Metropolis dynamics of an Ising chain with second-neighbour coupling

Each site of an infinite chain has a spin + or −. A configuration's weight has a factor 4 for each pair of equal neighbours, 1/3 for each equal pair at distance 2 and 2 for each + spin. Each site flips at the rate min(1, new weight/old weight). Bound the generator's gap Δ in equilibrium.

All bounds are rounded outwards (lower ones down, upper ones up), and the certificate's g − Σa is rounded down. The percentage width comes from the printed bounds, as does the percentage after “at least”, which is rounded down.

Minus the generator is H = Σhᵢ, where hᵢ flips site i (the dot), and is a projector times the sum g of its two rates:
context | + → − | − → + | g
++·++ | 9/32 | 1 | 41/32
++·+− −+·++ | 1/32 | 1 | 33/32
++·−+ +−·++ | 1 | 2/9 | 11/9
++·−− +−·+− −+·−+ −−·++ | 1/2 | 1 | 3/2
+−·−+ | 1 | 1/72 | 73/72
+−·−− −−·−+ | 1 | 1/8 | 9/8
−+·+− | 1/288 | 1 | 289/288
−+·−− −−·+− | 1/18 | 1 | 19/18
−−·−− | 8/9 | 1 | 17/9

Path coupling gives Δ ≥ κ if a one-site difference between two copies always heals faster, by κ, than it spreads. It spreads to a neighbour at the difference of that neighbour's two flip rates. The worst contexts, one for each net rate:
context | healing rate | spreading rates at offsets −2,−1,1,2 | net
++−−·−−++ | 17/9 | 7/9, 7/8, 7/8, 7/9 | −17/12
−−−+·−−−− | 19/18 | 0, 5/6, 7/8, 7/8 | −55/36
++−−·+−−+ | 19/18 | 7/9, 5/24, 5/6, 7/9 | −37/24
+−−+·+−−+ | 289/288 | 7/9, 1/2, 1/2, 7/9 | −149/96
+−−+·−−−− | 19/18 | 7/9, 5/6, 7/8, 7/8 | −83/36
So it fails.

On 2 free sites (in parentheses) between fixed ones, the slowest blocks of H are
++(++,+−,−+,−−)++: [[162,−81,−81,0], [−288,576,0,−288], [−288,0,576,−288], [0,−64,−64,128]]/288, characteristic polynomial x(x − 2)(144x² − 433x + 181), eigenvalues 0, 0.502, 2, 2.51
++(++,+−,−+,−−)+− (and 1 more with this spectrum): [[90,−9,−81,0], [−288,576,0,−288], [−288,0,432,−144], [0,−64,−288,352]]/288, characteristic polynomial x(576x³ − 2900x² + 4446x − 1953), eigenvalues 0, 0.756, 1.83, 2.44
+−(++,+−,−+,−−)−+: [[8,−4,−4,0], [−8,16,0,−8], [−8,0,16,−8], [0,−1,−1,2]]/8, characteristic polynomial x(x − 2)(4x² − 13x + 6), eigenvalues 0, (13 − √73)/8, 2, (13 + √73)/8
−−(++,+−,−+,−−)−−: [[2,−1,−1,0], [−18,34,0,−16], [−18,0,34,−16], [0,−18,−18,36]]/18, characteristic polynomial x(9x − 17)(81x² − 324x + 188), eigenvalues 0, (18 − 2√34)/9, 17/9, (18 + 2√34)/9

On 3 free sites, the slowest blocks of H are
++(+++,++−,+−+,+−−,−++,−+−,−−+,−−−)++: [[243,−81,−81,0,−81,0,0,0], [−288,585,0,−288,0,−9,0,0], [−288,0,864,−288,0,0,−288,0], [0,−64,−64,272,0,0,0,−144], [−288,0,0,0,585,−9,−288,0], [0,−288,0,0,−288,864,0,−288], [0,0,−64,0,−64,0,272,−144], [0,0,0,−288,0,−4,−288,580]]/288, eigenvalues 0, 0.572, 0.768, 2.21, 2.26, …
++(+++,++−,+−+,+−−,−++,−+−,−−+,−−−)+− (and 1 more with this spectrum): [[171,−9,−81,0,−81,0,0,0], [−288,585,0,−288,0,−9,0,0], [−288,0,720,−144,0,0,−288,0], [0,−64,−288,496,0,0,0,−144], [−288,0,0,0,577,−1,−288,0], [0,−288,0,0,−288,864,0,−288], [0,0,−64,0,−64,0,144,−16], [0,0,0,−288,0,−4,−288,580]]/288, eigenvalues 0, 0.516, 0.928, 2.04, 2.16, …

A short certificate, checked exactly, is M = 0.5{h₁,h₂} + 0.5{h₂,h₃} + {h₁,h₃} + ΣᵢΣ_P aᵢ(P) g(P) Pᵢ ≥ 0, where h = Σg(P) P, with one projector P for each context:
context | g | a₁, a₂, a₃ | g − Σa
++·++ | 41/32 | 0.31, 0.56, 0.31 | 0.10125
++·+− | 33/32 | −0.32, 1.14, 0.11 | 0.10125
++·−+ | 11/9 | 0.83, 0.02, 0.27 | 0.102
++·−− | 3/2 | 0.64, 0.2, 0.56 | 0.1
+−·++ | 11/9 | 0.27, 0.02, 0.83 | 0.102
+−·+− | 3/2 | 0.84, 0.05, 0.51 | 0.1
+−·−+ | 73/72 | −0.3, 1.5, −0.29 | 0.103
+−·−− | 9/8 | 1.2, −0.1, −0.08 | 0.105
−+·++ | 33/32 | 0.11, 1.15, −0.33 | 0.10125
−+·+− | 289/288 | −0.54, 1.98, −0.54 | 0.103
−+·−+ | 3/2 | 0.5, 0.05, 0.85 | 0.1
−+·−− | 19/18 | 0.15, 0.02, 0.78 | 0.105
−−·++ | 3/2 | 0.56, 0.2, 0.64 | 0.1
−−·+− | 19/18 | 0.78, 0.02, 0.15 | 0.105
−−·−+ | 9/8 | −0.1, −0.09, 1.21 | 0.105
−−·−− | 17/9 | 0.7, 0.4, 0.68 | 0.108
The anticommutators have total weight 1 at each distance up to 2, as in H², and farther terms commute and have products ≥ 0. So the translates of M add up to at most H² − 0.1H, and Δ ≥ 0.1.

The transfer matrix on ++, +−, −+, −− is [[8,3,0,0], [0,0,2,12], [24,1,0,0], [0,0,6,4]]/3. From 81x⁴ − 324x³ + 270x² − 576x − 4096 = 0 its top eigenvalue is 4.262, with left vector (1, 0.2502, 0.1995, 0.3417) and right (1, 1.596, 2.002, 1.367). Unrounded, these give P(+++) = 0.276, P(++−) = 0.165, P(+−+) = 0.035, P(+−−) = 0.142, P(−++) = 0.165, P(−+−) = 0.011, P(−−+) = 0.142, P(−−−) = 0.064.

Upper bounds. A test function Σₓe^(ikx)uₓ gives Δ ≤ f/S, its Dirichlet form over its variance, per site. Below, [w] is 1 where the string w occurs and 0 elsewhere. For u = spin at k = π/3, f sums probability × rate × |change|² over one direction of each move that contributes: +(−→+)+ 0.0346 × 1 × 4; ++(−→+)−+ 0.0913 × 2/9 × 4; ++(−→+)−− 0.0415 × 1 × 4; −+(−→+)− 0.00883 × 1 × 4; +−(−→+)++ 0.0913 × 2/9 × 4; +−(−→+)+− 0.00607 × 1 × 4; +−(−→+)−+ 0.0305 × 1/72 × 4; +−(−→+)−− 0.0139 × 1/8 × 4; −−(−→+)+ 0.0443 × 1 × 4; −−(−→+)−+ 0.0139 × 1/8 × 4; −−(−→+)−− 0.00631 × 1 × 4. S is the Fourier sum of the covariances at all distances, and both come from unrounded values. The best few distinct bounds from each length of string, with k the best multiple of π/2 or π/3 for each u:
u | mean | covariance at distance 0, 1, … | k | S | f | Δ ≤
spin | 0.235 | 0.945, 0.240, −0.283 | π/3 | 1.86 | 0.744 | 0.400
[++] | 0.441 | 0.247, 0.0813, −0.0221 | π/3 | 0.4977 | 0.2451 | 0.493
[−−] | 0.206 | 0.164, 0.0220, −0.0223 | π/3 | 0.274 | 0.172 | 0.628
[++−] | 0.165 | 0.138, −0.0273, −0.0273 | π/3 | 0.1568 | 0.1161 | 0.741
[+−−] | 0.142 | 0.122, −0.0201, −0.0201 | π/3 | 0.14365 | 0.10895 | 0.759
[++−−] | 0.133 | 0.115, −0.0176, −0.0176, −0.0176 | π/3 | 0.1447 | 0.1093 | 0.756
Optimizing u on 3, 4, 5, 7, 9 sites (4, 8, 16, 64, 256 parameters, 0.7 s) gives Δ ≤ 0.345, 0.337, 0.335, 0.334, 0.334 at k = 19π/48.

Lower bounds. Let εₘ be the least nonzero level of m consecutive terms with the worst fixed boundary. Terms more than 2 apart commute, so their products are ≥ 0, and ‖h‖ ≤ 17/9. Squaring the block and adding its translates, as Knabe did, then gives Δ ≥ (mεₘ − 2² × 17/9)/(m − 2), which no length below makes positive. More flexibly, a semidefinite program makes Σᵢⱼhᵢhⱼ/(m − |i − j|) − γΣhᵢ/m + Y⊗1 − 1⊗Y ≥ 0 on the block, where Y acts on the excited states of m − 1 terms, within each class of strings that they connect. Over all translates Y cancels and only distant products are missing, so H² ≥ γH and Δ ≥ γ.
m | largest matrix | εₘ ≥ | that boundary | unknowns in Y | γ | seconds
3 | 8 | 0.5164 | ++…+− | 96 | 0.197 | 0.08
4 | 16 | 0.4527 | ++…−− | 448 | 0.275 | 0.1
5 | 32 | 0.4331 | ++…++ | 1920 | 0.306 | 2
6 | 64 | 0.4277 | ++…++ | 7936 | 0.318 | 81
7 | 128 | 0.3940 | ++…++ | – | not run | 0.09
8 | 256 | 0.3979 | ++…+− | – | not run | 0.6

What mattered at m = 5. Each version of that inequality is limited by a worst block state (uncertified), whose products at distance 0, 1, … add up to about the best γ, in units of its energy. With Y = 0 it has 14, 35, 2, 35, 14% of its energy on successive terms, whereas Y forces equal shares.
version | % of its energy in the leading contexts | products by distance | γ
Y = 0 | ++·++: 22, ++·−−: 18, −−·++: 18, ++·−+: 14, the rest: 28 | 1.3545, −0.6805, −0.6320, 0.0157, 0.0002 | 0.0579
no products beyond distance 2 | ++·++: 18.2, ++·−−: 14.4, −−·++: 14.4, ++·−+: 13.1, the rest: 39.9 | 1.351, −0.380, −0.721 | 0.250
full | ++·++: 18, ++·−−: 16, −−·++: 16, ++·−+: 13, the rest: 37 | 1.361, −0.388, −0.695, 0.022, 0.005 | 0.306

So 0.318 ≤ Δ ≤ 0.334, a width of 4.8% of the upper bound. The level ε₈ exceeds Δ by at least 19%.